A ring of 13 squares around 1/3 of a flux quantum

· · · A ·
B C D E F
G ○ ○ H I
J K L M ·

A flux f = 1/3 threads the hole ○, and the lettered unit squares are field-free, with Neumann walls. Bound the lowest eigenvalue λ₁ of the continuum magnetic Laplacian.

Bounds, including those on the difference between two levels, are rounded outwards (lower ones down, upper ones up). Gaps and that difference come from the printed bounds.

For an upper bound, let ψ have constant modulus, and let its phase change only across the strips from the hole to the outside: C, D, G, K and L of length 1; HI of length 2. They add like resistors, to Σ1/length = 11/2, so λ₁ ≤ (2π/3)²/(13×11/2) ≤ 0.0614.

From below, split ψ into its means on the squares and a remainder, which costs at least π². That gives 1/λ₁ ≤ 1/a + 1/π², where a is the lowest level of the squares' graph Laplacian, with the phase 2π/3 on JK. Less 0.0331, that matrix has these Gaussian pivots:

square | neighbours | diagonal | pivot
A | E | 0.9669 | 0.967
B | C G | 1.9669 | 1.967
C | B D | 1.9669 | 1.458
D | C E | 1.9669 | 1.281
E | A D F H | 3.9669 | 2.152
F | E I | 1.9669 | 1.502
G | B J | 1.9669 | 1.141
H | E I M | 2.9669 | 2.335
I | F H | 1.9669 | 0.547
J | G K | 1.9669 | 1.037
K | J L | 1.9669 | 1.003
L | K M | 1.9669 | 0.970
M | H L | 1.9669 | 0.0011

All 13 are positive, so a > 0.0331 and λ₁ ≥ 0.0329. On Crouzeix–Raviart triangles of diameter h:

h | edges | Liu's bound | linear Ritz | gap/Ritz | time
1 | 90 | 0.0367 | 0.0457 | 20% | 20 ms
1/2 | 336 | 0.0389 | 0.0426 | 8.7% | 30 ms
1/4 | 1296 | 0.0399 | 0.0414 | 3.6% | 60 ms
1/8 | 5088 | 0.04032 | 0.04089 | 1.4% | 0.3 s

Given Liu's bound on a higher level, Lehmann–Goerisch with quartic elements encloses two.

f | graph bound | given | λ₁ | λ₂ | strips' bound
1/12 | 0.00214 | λ₃ ≥ 0.514 | 0.002646 to 0.002647 | 0.2771 to 0.2772 | π²/2574 ≤ 0.00384
1/6 | 0.00857 | λ₃ ≥ 0.55 | 0.01051 to 0.01052 | 0.2471 to 0.2472 | 2π²/1287 ≤ 0.0154
1/4 | 0.0189 | λ₃ ≥ 0.596 | 0.02337 to 0.02338 | 0.2106 to 0.2107 | π²/286 ≤ 0.0346
1/3 | 0.0329 | λ₃ ≥ 0.643 | 0.04059 to 0.04060 | 0.1741 to 0.1742 | 8π²/1287 ≤ 0.0614
5/12 | 0.0489 | λ₃ ≥ 0.681 | 0.06008 to 0.06009 | 0.1424 to 0.1425 | 25π²/2574 ≤ 0.0959
1/2 | 0.0585 | λ₃ ≥ 0.697 | 0.07183 to 0.07184 | 0.1265 to 0.1266 | 2π²/143 ≤ 0.139

At f = 1/2 they avoid crossing by 0.0546 to 0.0548, and the lower quartic state has these probabilities, in percent and uncertified:

   ·    ·    · 14.2    ·
 2.0  4.8  9.3 12.9 14.3
 0.4    ○    ○ 11.8 13.7
 0.2  1.7  5.4  9.3    ·